A biaxial molecular magnet of spin 33/2 in a field along its hard axis: bounds from sums of squares

A giant spin has the anisotropy D S_z² + E′(S_x² − S_y²), with D = −1 and E′ = 0.2, so that z is its easy axis and x its hard one. The Zeeman field is (25, 0, 0). On the 34 states of S = 33/2, with [S_x, S_y] = iS_z,
H = 0.2 S_x² − 0.2 S_y² − S_z² − 25 S_x.
Bound the lowest eigenvalue E.

Bounds are rounded outwards (lower ones down, upper ones up). Gaps and percentages come from the printed numbers, unless stated otherwise.

A coherent state along the unit vector n has ⟨S_x²⟩ = 264 n_x² + 8.25, so ⟨H⟩ = 52.8 n_x² − 52.8 n_y² − 264 n_z² − 412.5 n_x − 8.25. At n = (0.651, 0, √0.576199), E ≤ −406.5273. At the unrounded minimum the curvatures of ⟨H⟩/S are 22.124 and 25.600, so harmonic fluctuations would lower its −406.52734 by (√25.600 − √22.124)²/4, to −406.55903 (uncertified). With m the projection on the unrounded best n, the states m = 31/2 and 29/2 lie 23.9 and 47.2 above m = 33/2, and |⟨33/2|H|29/2⟩| ≈ 1.25. Mixing m ≥ 29/2 gives E ≤ −406.56095, m ≥ 25/2 gives E ≤ −406.56282 and m ≥ 17/2 gives E ≤ −406.56289.

Berezin–Lieb. H is an integral over coherent-state projectors, which resolve the identity, of a function found by S_x → 17.5 n_x and S_x² → 17.5·18 n_x² − 8.75. So E is at least that function's minimum on the sphere. The function is 63 n_x² − 63 n_y² − 315 n_z² − 437.5 n_x + 8.75. Adding 315 (n² − 1) and completing squares, E ≥ 8.75 − 315 − 218.75²/378 ≥ −432.8415.

Real squares. Adding 1 times the Casimir S_x² + S_y² + S_z² = 288.75 gives H + 288.75 = 1.2 S_x² + 0.8 S_y² − 25 S_x. Completing each square, E ≥ −288.75 − 12.5²/1.2 ≥ −418.9584. Equality would need the sharp values S_x ≈ 10.4 and S_y = 0, against ΔS_y ΔS_z ≥ |⟨S_x⟩|/2 ≈ 5.2.

Complex squares are positive too, and bring in the commutators:
A = 1.20067 S_x − 12.48845, A†A = 1.4416084489 S_x² − 29.989014523 S_x + 155.9613834025,
B = 0.00067 S_z − 0.0231 iS_y, B†B = 0.00053361 S_y² + 0.0000004489 S_z² − 0.000015477 S_x.
With 1.00067 times the Casimir,
H + 288.9434625 = 1.20067 S_x² + 0.80067 S_y² + 0.00067 S_z² − 25 S_x = A†A/1.20067 + B†B/0.00067 + r S_y² − 12.48845²/1.20067,
where r = 0.80067 − 0.0231²/0.00067 ≈ 0.0042 > 0. So E ≥ −288.9434625 − 12.48845²/1.20067 ≥ −418.8388.

Diagonalization gives E ≤ −406.56306, which is about 0.0357 below the best coherent state's −406.52734. Gaps are shares of that 0.0357. The ground state's unrounded moments give ⟨A†A/1.20067⟩ ≈ 6.3, ⟨B†B/0.00067⟩ ≈ 5.9 and ⟨r S_y²⟩ ≈ 0.032. The harmonic estimate is too high by 11%. The best sums of squares of polynomials of degree d in the spin give these bounds, beside the (uncertified) moments of their dual solutions. Each row has its own certificate, which isn't printed, so d = 1 can beat the rounded squares above.
d | operators | E ≥ | gap | ⟨S_x²⟩ | ⟨S_y²⟩ | ⟨S_z²⟩ | ⟨S_x⟩ | time
1 | 4 | −418.83812 | 34384% | 108.19 | 0.15 | 180.41 | 10.40 | 20 ms
2 | 9 | −406.61544 | 147% | 122.03 | 7.09 | 159.63 | 10.80 | 50 ms
3 | 16 | −406.56723 | 12% | 121.23 | 7.57 | 159.95 | 10.77 | 0.1 s
4 | 25 | −406.56342 | 1.0% | 121.14 | 7.61 | 160.00 | 10.77 | 0.4 s
exact | – | −406.56307 | – | 121.13 | 7.61 | 160.01 | 10.77 | –

For other spins, with the linear terms multiplied by S/16.5, the energy, that scale and each method's gap are below. The row S = 33/2 uses the figures above, and the others unrounded ones.
S | E ≤ | scale | Berezin–Lieb | real squares | d = 1 | d = 2
4 | −24.9832 | 0.238 | 2933% | 1122% | 1084% | 2.6%
8 | −96.7187 | 0.0690 | 19232% | 8531% | 8373% | 88%
33/2 | −406.5630 | 0.0357 | 73609% | 34721% | 34384% | 147%
33 | −1617.8955 | 0.0493 | 104137% | 50535% | 50279% | 79%
66 | −6455.3180 | 0.0814 | 124839% | 61466% | 61307% | 41%